A moment hierarchy for spins 3/2 on a polyhedron of 8 triangles and 8 quadrilaterals

All 14 sites have spin s = 3/2. H = Σ J Sᵢ·Sⱼ over 28 bonds:
J = 1 on the path 1–2–…–14, 1–4, 1–5, 1–6, 2–7, 2–10, 3–10, 3–11, 4–12, 5–13, 6–8, 7–9, 8–13, 9–14, 11–14, 12–14
It has 2.7×10⁸ states and 8 site symmetries. Enclose its ground-state energy E₀.

Bounds, including those in the coupled state's steps, are rounded outwards (lower ones down, upper ones up). Gaps and percentages come from the printed bounds.

Luttinger–Tisza. As a matrix, J + diag(μ) ⪰ 0 for μ = 2 on {1,3,5,7,8,10,12,14} and 4 on {2,4,6,9,11,13}. Then H + ½Σ μSᵢ² is a sum of squares, and E₀ ≥ −½Σ μ s(s+1) = −½(8×2×3.75 + 6×4×3.75) ≥ −75.000. With s² instead, unentangled states have ⟨H⟩ ≥ −45.000.

Or split H into solvable pieces and their symmetry images, and add up the minima. S(A) sums the spins on the sites A:
  S₂·S(1,3,7,10) ≥ −(3/2)×(6 + 1) = −10.5; likewise S₄·S(1,3,5,12), S₉·S(7,8,10,14) and S₁₃·S(5,8,12,14)
  0.5 S(1,5,6)² ≥ 0.5×(1/2)×(3/2) = 0.375; likewise S(3,10,11)², S(6,7,8)² and S(11,12,14)²
Subtract the squares' s(s+1) terms, 6×3.75 = 22.5. So E₀ ≥ −4×10.5 + 4×0.375 − 22.5 = −63. Luttinger–Tisza's optimum would make S₂·S(1,3,7,10) ≈ −15.0, below its minimum.

From above, couple spins of sizes a and b to c (a ⊗ b → c), step by step. In a coupled state Sᵢ acts as gᵢS(A) (projection theorem), with g = 1 at first. Joining A to B adds the energy K times the product S(A)·S(B), where K = Σ J gᵢgⱼ over the bonds between them:
  Align S(1,3,7,10) to 6: g = 1/4, inner bonds 1×2.25 = 2.25.
  Align S(5,12) to 3: g = 1/2.
  Align S(9,11,13) to 9/2: g = 1/3.
  S(1,3,7,10) with S₂, 6 ⊗ 3/2 → 9/2: product (24.75 − 42 − 3.75)/2 = −10.5, K = 4×1×(1/4) = 1, energy −10.5; g scales by (42 − 10.5)/24.75 = 14/11 and −3/11.
  S(1,2,3,7,10) with S(5,12), 9/2 ⊗ 3 → 15/2: product (63.75 − 24.75 − 12)/2 = 13.5, K = 1×(7/22)×(1/2) = 7/44, energy 189/88; g scales by (24.75 + 13.5)/63.75 = 3/5 and 2/5.
  S(1,2,3,5,7,10,12) with S₄, 15/2 ⊗ 3/2 → 6: product (42 − 63.75 − 3.75)/2 = −12.75, K = 2×1×(21/110) + 2×1×(1/5) = 43/55, energy −2193/220; g scales by (63.75 − 12.75)/42 = 17/14 and −3/14.
  S(1…5,7,10,12) with S₈, 6 ⊗ 3/2 → 15/2: product (63.75 − 42 − 3.75)/2 = 9, K = 1×(51/220) = 51/220, energy 459/220; g scales by (42 + 9)/63.75 = 4/5 and 1/5.
  S(1…5,7,8,10,12) with S₆, 15/2 ⊗ 3/2 → 6: product (42 − 63.75 − 3.75)/2 = −12.75, K = 2×1×(51/275) + 1×(34/175) + 1×(1/5) = 1473/1925, energy < −9.7562; g scales by (63.75 − 12.75)/42 = 17/14 and −3/14.
  S(1…8,10,12) with S₁₄, 6 ⊗ 3/2 → 15/2: product (63.75 − 42 − 3.75)/2 = 9, K = 1×(289/1225) = 289/1225, energy 2601/1225; g scales by (42 + 9)/63.75 = 4/5 and 1/5.
  S(1…8,10,12,14) with S(9,11,13), 15/2 ⊗ 9/2 → 3: product (12 − 63.75 − 24.75)/2 = −38.25, K = 4×1×(1734/9625)×(1/3) + 3×1×(1156/6125)×(1/3) + 2×1×(34/175)×(1/3) + 3×1×(1/5)×(1/3) > 0.758466, energy < −29.0113.
So E₀ ≤ 2.25 − 10.5 + 189/88 − 2193/220 + 459/220 − 9.7562 + 2601/1225 − 29.0113 < −50.628, with S = 3.

Matrix-product states of spin 3 keeping 10, 30, 100 and 300 multiplets (15 s) certify E₀ ≤ −52.093, −52.791, −52.914 and −52.922. From below, minimize ⟨H⟩ over moments that obey ⟨O†O⟩ ≥ 0 for O in a growing span of operators, and two commutator conditions that any ground state meets. Quadratics are Sᵢ·Sⱼ, Sᵢ×Sⱼ and the symmetric traceless tensors SᵢᵃSⱼᵇ (also with i = j). Gaps are relative to the best trial energy, −52.922:
  the identity and the 14 spins, which is Luttinger–Tisza with the best μ (17 moments, <0.1 s): E₀ ≥ −75.000, gap 42%
  + quadratics on the 28 bonds (211 moments, 0.1 s): E₀ ≥ −54.202, gap 2.4%
  + quadratics on 68 pairs within distance 2 (566 moments, 0.7 s): E₀ ≥ −53.259, gap 0.64%
  + quadratics on all 91 pairs (594 moments, 1 s): E₀ ≥ −53.133, gap 0.40%
  + ⟨[H, Sᵢ·Sⱼ×Sₖ]⟩ = 0 (594 moments, 1 s): E₀ ≥ −53.118, gap 0.37%
  + ⟨[O†, [H, O]]⟩ ≥ 0 (594 moments, 4 s): E₀ ≥ −53.089, gap 0.32%
  + Sᵢ(Sⱼ·Sₖ) and Sᵢ·Sⱼ×Sₖ on connected sites (4310 moments, 39 s): E₀ ≥ −52.945, gap 0.043%
So −3.7818 ≤ E₀/14 ≤ −3.7801. Entanglement gains at least −45 + 52.922 = 7.922, and the enclosure's width, 0.023, is 0.29% of that.

The quadratics gain 21.867 in reaching −53.133. That bound falls to −55.052 (9% of the gain lost) without Sᵢ·Sⱼ, falls to −64.895 (54% of the gain lost) without Sᵢ×Sⱼ and barely changes without the tensors.

Uncertified mean ⟨Sᵢ·Sⱼ⟩ in the last relaxation (trial state in brackets), for 49 of the 91 pairs:
  distance 1: −2.63 (−2.63) on 8 pairs like 1–2, −2.49 (−2.49) on 8 pairs like 1–4, 2.07 (2.07) on 4 pairs like 1–5, −2.53 (−2.53) on 8 pairs like 1–6
  distance 2: 2.16 (2.16) on 4 pairs like 1–3, 2.17 (2.17) on 4 pairs like 1–7, 1.99 (1.99) on 4 pairs like 1–8
  distance 3: −1.94 (−1.94) on 8 pairs like 1–9
  distance 4: 1.94 (1.94) on 6–11
The pieces' gap of 19% arises as the trial state's unrounded correlations give S₂·S(1,3,7,10) ≈ −10.24 against −10.5 and 0.5 S(1,5,6)² ≈ 2.6 against 0.375.

With ⟨H⟩ at most the trial energy, quadratics and commutators certify that in any ground state ⟨Sᵢ·Sⱼ⟩, averaged over the 4 pairs like 1–5, is in [1.37, 2.11], out of [−3.75, 2.25]. Likewise 7.6 ≤ S(S+1) ≤ 12.8, so the total spin is 3.